Second-order bounds on the spatial extent of GeSe

GeSe has a bond of 2.16 Å, with z pointing from Ge to Se. Ĥ is the Coulomb Hamiltonian of 10 electrons (56 more are frozen) in 8 orbitals: 13σ² 14σ² 15σ² 7π⁴ of Hartree–Fock (RHF) in cc-pVTZ, and the 3 virtual combinations closest to the STO-3G space. Its rounded integrals define a finite-basis problem, not the continuum one. Energies are in Eh, with totals counted from E(RHF) = −4475.335 Eh. The Fock levels are 13σ −0.884 (77% on Se), 14σ −0.579 (64% on Ge), 15σ −0.368 (55% on Ge), 7π −0.353 (80% on Se), 8π 0.079 (80% on Ge) and 16σ 0.330 (59% on Ge). Percentages are uncertified weights of orbitals on atoms and, below, of vectors in excitations i → a of the RHF determinant (only the largest are listed).

ψ is the lowest of 328 ¹A₁ states (in C₂v), and A is the spatial extent, Σr² over the 10 active electrons, about the centre of nuclear charge (in a₀²). Operators are projected on these states. Enclose ⟨A⟩ in ψ with a width quadratic in the error of the trial states φ: configuration interaction truncated by excitation rank. A sharp floor under the second level may be used. Bounds are rounded outwards. Widths are taken from the printed bounds; other table entries, intermediate steps and diagnostics use unrounded values.

As exceptions, shares of the width and ratios quoted in the text come from the printed numbers. The bound s on the sine of φ's angle to ψ is rounded up.

The one-electron matrix of A has the rounded eigenvalues 3.67, 5.93, 9.7 (×2), 10.53 (×2), 13.57, 16.92. Filling the unrounded ones from either end with 5 pairs gives A₋ = 79 ≤ A ≤ A₊ = 122.6. The second ¹A₁ level (89% 7π → 8π), rounded down, is β = 0.114. A verified Cholesky factorization of Ĥ − β plus a rank-one term proves that only ψ lies below it (this step needs the whole matrix, and is not timed below). Let E and a be the means in φ, r = (Ĥ − E)φ, σ = ‖r‖ and f = (A − a)φ. By Temple and Eckart, the sine of φ's angle to ψ is at most s = σ/√(σ² + (β − E)²).

For x ⊥ φ, subtracting [Ĥ, |x⟩⟨φ| − |φ⟩⟨x|] from A leaves ⟨A⟩ unchanged since ψ is an eigenstate (the hypervirial theorem). In φ, the mean becomes a′ = a − 2⟨r, x⟩ and the spread ρ = ‖f − Kx‖, where K is Ĥ − E projected off φ. Splitting ψ along and across φ then puts ⟨A⟩ between a′ ∓ 2sρ + s²(A∓ − a′ ∓ 2σ‖x‖), and solving Kx ≈ f removes the term linear in s.

CISDTQ5 has E = −0.0613 and σ = 0.005887, so s = 0.005887/√(0.005887² + 0.1753²) ≈ 0.0336. It has a = 101.3344, ‖f‖ = 6.194 and ⟨r, f⟩ = −7.70×10⁻⁶. On f, K has mean 0.65085 and root mean square 0.66499, so the best multiple is x = (0.65085/0.66499²) f = 1.47 f, with ρ = 6.194×√(1 − (0.65085/0.66499)²) ≈ 1.27. With x minimizing ρ among m vectors f, Kf, …:
m | ms | ρ | ‖x‖ | a′ | 2sρ | lower | upper
0 | – | 6.19 | 0 | 101.3344 | 0.416 | 100.89 | 101.78
1 | 2 | 1.27 | 9.12 | 101.3344 | 0.0853 | 101.22 | 101.45
2 | 6 | 0.407 | 9.84 | 101.3340 | 0.0273 | 101.28 | 101.39
4 | 9 | 0.134 | 9.97 | 101.3340 | 0.00901 | 101.299 | 101.368
8 | 13 | 0.0204 | 10.0 | 101.3341 | 0.00137 | 101.307 | 101.360
16 | 18 | 0.000367 | 10.0 | 101.3341 | 2.46×10⁻⁵ | 101.308 | 101.359

At m = 8 the bounds are 101.3341 − 0.00137 − 0.00113×(22.33 + 0.12) and 101.3341 + 0.00137 + 0.00113×(21.27 + 0.12). The two terms in ρ are then 5.2% of the width, against 93% at m = 0. The last x is 66% 14σ → 16σ and 17% 15σ → 16σ, and its largest contributions to a′ − a are −0.00019 (15σ² 7π⁴ → 8π⁴ 16σ²), −0.00015 (14σ² 15σ² 7π² → 8π⁴ 16σ²) and 0.00014 (14σ 15σ 7π⁴ → 8π⁴ 16σ²).

Diagonalization gives 101.334, from which these errors are counted. Each row uses the first m within 15% of its best width (before clipping to A's range), and the last column divides its width by 0.336, the distance from RHF's 101.670 to the uncertified true 101.334 (A₋ or A₊ marks a bound no better than that):
φ | dimension | σ | s | error of a | of the last a′ | width at m = 0 | m used | lower | upper | relative width
RHF | 1 | 0.237 | 0.901 | 0.34 | 0.091 | 44 | 1 | A₋ | A₊ | 130
CISD | 44 | 0.0971 | 0.497 | 0.083 | 0.0064 | 24 | 4 | 95 | 108 | 39
CISDT | 127 | 0.0559 | 0.307 | 0.018 | 0.0048 | 13 | 4 | 99.0 | 103.6 | 14
CISDTQ | 251 | 0.0259 | 0.147 | 0.0042 | 9.3×10⁻⁵ | 4.7 | 4 | 100.7 | 101.9 | 3.6
CISDTQ5 | 309 | 0.00589 | 0.0336 | 0.00034 | 2.0×10⁻⁵ | 0.89 | 8 | 101.307 | 101.360 | 0.16

From CISD to CISDTQ5, s falls 15-fold, the plain width 27-fold and the corrected one 250-fold. The RHF value, 101.6703, is first excluded by CISDTQ5, and that proves that correlation in this space lowers ⟨A⟩ by 0.311 to 0.363 a₀². Of the uncertified shift, −0.336, changes of occupation (chiefly 14σ −0.025, 15σ −0.033, 7π −0.095, 8π +0.127 and 16σ +0.031) supply −0.098. The other −0.238 is off-diagonal, A_pq times the density matrix, with its largest terms from 15σ–16σ (2×1.52×(−0.0503) ≈ −0.15), 14σ–16σ (2×3.94×(−0.0154) ≈ −0.12) and 7π–8π (4×0.217×0.0621 ≈ 0.054).

Changing Ge–Se from 2.16 Å, with new orbitals, CISDTQ5 gives:
Ge–Se | RHF | range | s | m | ρ | a′ | lower | upper
1.90 Å | 92.06 | [72, 111.7] | 0.017 | 8 | 0.0084 | 91.840 | 91.834 | 91.846
2.50 Å | 115.94 | [90.3, 139] | 0.089 | 8 | 0.063 | 115.41 | 115.19 | 115.61
2.90 Å | 135.27 | [106.4, 161.7] | 0.19 | 8 | 0.21 | 134.3 | 133.3 | 135.4
3.50 Å | 170.31 | [135.8, 202.8] | 0.23 | 16 | 0.071 | 167.7 | 166.0 | 169.5

So ⟨A⟩ rises at each step from 1.90 Å to 3.50 Å.